Bounds on ground-state correlations in the extended Hubbard model on the square lattice at n = 3/4

Spin-½ electrons move on an infinite two-dimensional lattice. The bond vectors, in the lattice basis, are (1,0), (0,1). Each site has four bonds.

  H = Σ_bonds [−t T_ij + V n_i n_j] + Σ_sites U d_i,

with T_ij = Σ_σ (c†_iσ c_jσ + h.c.), n_i = n_i↑ + n_i↓ and d_i = n_i↑ n_i↓. Here t = 1, V = −0.5 and U = 10. There are n = 3/4 electrons per site, and e is the ground-state energy per site. What can be proved about ⟨d(00)⟩ and ⟨n(00) n(01)⟩ and about other local means, in any ground state averaged over the translations and point symmetries of H? Sites are named by position, so 10 is the site at (1,0).

Bounds and proved ranges are rounded outwards (lower ends down, upper ends up), and a tiny safety margin can shift even round values. Percentages and ratios come from the printed numbers.

Averaging also over spin rotations changes none of the means bounded here. The state's expectation values (moments) have the given density, and obey four more kinds of constraint. Minimizing and maximizing a mean over all symmetric moments that do so is a semidefinite program, whose dual certifies the range.

Positivity: ⟨O†O⟩ ≥ 0 for every O on one bond, and for all linear combinations of the following. Operators are taken from windows: those of radius 0 to 2, counted in bonds, around the sites 00 01 hold 2, 8 and 18 sites. The largest supplies c_i; b_i. That of radius 1 supplies S_i; {n_i, n_i²}; c_i c_i; c†_i c_j; c_i c_j; ñ_i c_j; S_i c_j; c†_i c_j c_j; S_i S_j; S_i c_l. Here a pair i, j is a bond; l is two bonds from i; ñ_i = n_i − 1; b_iσ = (2n_i,−σ − 1)c_iσ; S is the spin. Adjoints and all spin components are included. Positivity is also imposed for all O on the sites 00 01 10 11. These involve 684 moments and give e ≥ −1.598.

Energy: a ground state lies below every trial state. Uncorrelated sites, filled at random so as to minimize just the on-site terms, have energy −0.5625. A Hartree–Fock state in a quadrupled cell (local spins up to 0.45, a net spin of 0.13 per site, densities that differ by up to 0.29 on equivalent sites) gives e ≤ −1.202. Separate strips holding 7/8 of the bonds, in matrix-product states of bond dimension 120, give e ≤ −1.344. So the moments' energy is held below −1.344.

Stationarity: ⟨[H, O]⟩ = 0 for every number-conserving O. A search among O of low degree gave five independent equations with no new moments.

Stability: the state is a ground state of H − μN for some chemical potential μ, so ⟨O†[H − μN, O]⟩ ≥ 0. This is imposed for linear combinations of one-site operators from the window of radius 1. Since μ is unknown, they have to conserve N. For Hermitian O it is the sum rule ⟨[O, [H, O]]⟩ ≥ 0, and with X_ij = Σ_σ (c†_iσ c_jσ + h.c.) n_i,−σ:
  O = d(00) gives 4⟨X(00,01)⟩ ≥ 0;
  O = n(00) gives 4⟨T(00,01)⟩ ≥ 0.

The table has the proved ranges as constraints are added, and then as some are weakened again.
constraints | ⟨d(00)⟩ | ⟨n(00) n(01)⟩ | seconds
single bonds and energy | 0.000 to 0.200 | 0.161 to 0.819 | <0.1
positivity and energy | 0.000 to 0.077 | 0.437 to 0.680 | 8
+ stationarity | 0.001 to 0.066 | 0.450 to 0.680 | 8
+ stability | 0.001 to 0.066 | 0.450 to 0.680 | 8
all four, with the mean-field ceiling −1.202 | 0.000 to 0.084 | 0.429 to 0.726 | 7
no energy ceiling | 0.000 to 0.376 | 0.000 to 1.501 | 7
no energy ceiling and no stability | 0.000 to 0.376 | 0.000 to 1.501 | 6
For ⟨d(00)⟩, stationarity narrows the range by 16%. With no ceiling it is 5.8 times as wide. For ⟨n(00) n(01)⟩, stationarity narrows the range by 5.3%. With no ceiling it is 6.5 times as wide.

With all constraints, and P_ij = c†_i↑ c†_i↓ c_j↓ c_j↑ + h.c., the proved ranges are these, beside uncertified values.
mean | bonds apart | proved range | best trial state | mean field
⟨d(00)⟩ | 0 | 0.001 to 0.066 | 0.018 | 0.019
⟨T(00,01)⟩ | 1 | 0.401 to 0.726 | 0.494 | 0.433
⟨T(00,20)⟩ | 2 | −0.438 to 0.547 | −0.011 | 0.011
⟨T(00,11)⟩ | 2 | −0.266 to 0.427 | 0.139 | 0.003
⟨S(00)·S(01)⟩ | 1 | −0.232 to 0.116 | −0.108 | −0.039
⟨S(00)·S(11)⟩ | 2 | −0.303 to 0.148 | −0.003 | −0.015
⟨S(00)·S(20)⟩ | 2 | −0.460 to 0.168 | 0.017 | 0.044
⟨n(00) n(01)⟩ | 1 | 0.450 to 0.680 | 0.537 | 0.523
⟨n(00) n(20)⟩ | 2 | 0.374 to 0.751 | 0.557 | 0.568
⟨n(00) n(11)⟩ | 2 | 0.420 to 0.719 | 0.554 | 0.547
⟨P(00,01)⟩ | 1 | −0.030 to 0.063 | 0.011 | 0.010

The sign of the spin correlation is left open for ⟨S(00)·S(01)⟩, ⟨S(00)·S(11)⟩ and ⟨S(00)·S(20)⟩. The ranges exclude none of the mean-field values. The energy itself is known to 32% of the 0.782 gained over the uncorrelated sites: −1.598 ≤ e ≤ −1.344.